A local energy with a node for a well between two plateaus

(a) A particle on the line has H = −d²/dx² + V with V = 8 tanh⁴x + (1/4) tanh³x (ħ²/2m = 1). E₀ < E₁ < … are its levels. Bound the excited level E₁.
(b) As in (a), with V = 20 tanh⁴x + (1/4) tanh³x.

Bounds are rounded outwards (lower ones down, upper ones up). Gaps and percentages come from the rounded numbers as printed.

(a) Put t = tanh x ∈ (−1, 1), so that t′ = 1 − t² and V = 8t⁴ + t³/4, which tends to 31/4 on the left and 33/4 on the right.

Let ξ = P exp(−∫W dx) have one node. States that vanish at ξ's node form a subspace of codimension one, on which Barta's argument works on each side, so E₁ ≥ inf U with U = Hξ/ξ = V + W′ − W² + (2WP′ − P″)/P. W is chosen to cancel the pole, and primes mean d/dx.

Take P = t and W = 0. Then
  2WP′ − P″ = 2t − 2t³ = (2 − 2t²)t
  V + W′ − W² = 8t⁴ + t³/4
  U = 8t⁴ + t³/4 − 2t² + 2
  U − 11/6 = 8t⁴ + t³/4 − 2t² + 1/6 = 8(t² + t/64 − 1/8)² + (t + 1)(17/512 − t/512) + 13/1536 ≥ 0
so E₁ ≥ 11/6 > 1.833.

Take P = t and W = 3t/2. Then
  2WP′ − P″ = 5t − 5t³ = (5 − 5t²)t
  V + W′ − W² = 8t⁴ + t³/4 − 15t²/4 + 3/2
  U = 8t⁴ + t³/4 − 35t²/4 + 13/2
  U − 511/128 = 8t⁴ + t³/4 − 35t²/4 + 321/128 = (t + 3/4)²[8(t − 47/64)² + 31/512] + (3/64)(t + 1) ≥ 0
so E₁ ≥ 511/128 > 3.992.

Upper bound. The eigenvalues of H on any two-dimensional subspace, its Ritz values, lie above E₀ and E₁ in turn. Take φ = (sech x)^(3/2) and the orthogonal χ = tφ. Matrix elements are taken as (g, Hh) = ∫(g′h′ + Vgh). Averaging over the normalized φ², (n + 3)⟨tⁿ⁺¹⟩ = n⟨tⁿ⁻¹⟩, so ⟨t⟩ = 0, ⟨t²⟩ = 1/4, ⟨t³⟩ = 0, ⟨t⁴⟩ = 1/8, ⟨t⁵⟩ = 0 and ⟨t⁶⟩ = 5/64. Then
  (φ, Hφ) = ⟨8t⁴ + t³/4 + 9t²/4⟩ = 1 + 9/16 = 25/16
  (φ, Hχ) = ⟨8t⁵ + t⁴/4 + 15t³/4 − 3t/2⟩ = 1/32
  (χ, Hχ) = ⟨8t⁶ + t⁵/4 + 25t⁴/4 − 5t² + 1⟩ = 5/8 + 25/32 − 5/4 + 1 = 37/32
  ‖χ‖² = ⟨t²⟩ = 1/4
The Ritz values solve (E − 25/16)(E − 37/8) = 1/256, so E₀ ≤ 99/32 − √((49/32)² + 1/256) = 99/32 − √2405/32 < 1.562 and E₁ ≤ 99/32 + √((49/32)² + 1/256) = 99/32 + √2405/32 < 4.627.

So 3.992 ≤ E₁ ≤ 4.627, a gap of 20% of the spacing E₁ − E₀ (3.13). Numerically (uncertified) E₁ ≈ 4.6001. On the same scale the lower bounds 1.833 and 3.992 miss it by 88% and 19%, and the upper by 0.86%.

(b) Put t = tanh x ∈ (−1, 1), so that t′ = 1 − t² and V = 20t⁴ + t³/4, which tends to 79/4 on the left and 81/4 on the right.

Take P = t and W = 5t/2. Then
  2WP′ − P″ = 7t − 7t³ = (7 − 7t²)t
  V + W′ − W² = 20t⁴ + t³/4 − 35t²/4 + 5/2
  U = 20t⁴ + t³/4 − 63t²/4 + 19/2
  U − 25/4 = 20t⁴ + t³/4 − 63t²/4 + 13/4 = 20(t² + t/160 − 2/5)² + (319/1280)(t + 64/319)² + 51/1276 ≥ 0
so E₁ ≥ 25/4 = 6.25.

Upper bound. Take φ = sech³x and the orthogonal χ = tφ. Averaging over the normalized φ², (n + 6)⟨tⁿ⁺¹⟩ = n⟨tⁿ⁻¹⟩, so ⟨t⟩ = 0, ⟨t²⟩ = 1/7, ⟨t³⟩ = 0, ⟨t⁴⟩ = 1/21, ⟨t⁵⟩ = 0 and ⟨t⁶⟩ = 5/231. Then
  (φ, Hφ) = ⟨20t⁴ + t³/4 + 9t²⟩ = 20/21 + 9/7 = 47/21
  (φ, Hχ) = ⟨20t⁵ + t⁴/4 + 12t³ − 3t⟩ = 1/84
  (χ, Hχ) = ⟨20t⁶ + t⁵/4 + 16t⁴ − 8t² + 1⟩ = 100/231 + 16/21 − 8/7 + 1 = 81/77
  ‖χ‖² = ⟨t²⟩ = 1/7
The Ritz values solve (E − 47/21)(E − 81/11) = 1/1008, so E₀ ≤ 1109/231 − √((592/231)² + 1/1008) < 2.24 and E₁ ≤ 1109/231 + √((592/231)² + 1/1008) < 7.37.

So 6.25 ≤ E₁ ≤ 7.37, a gap of 22% of the spacing E₁ − E₀ (5.06). Numerically (uncertified) E₁ ≈ 7.276. On the same scale the lower bound misses it by 20%, and the upper by 1.9%.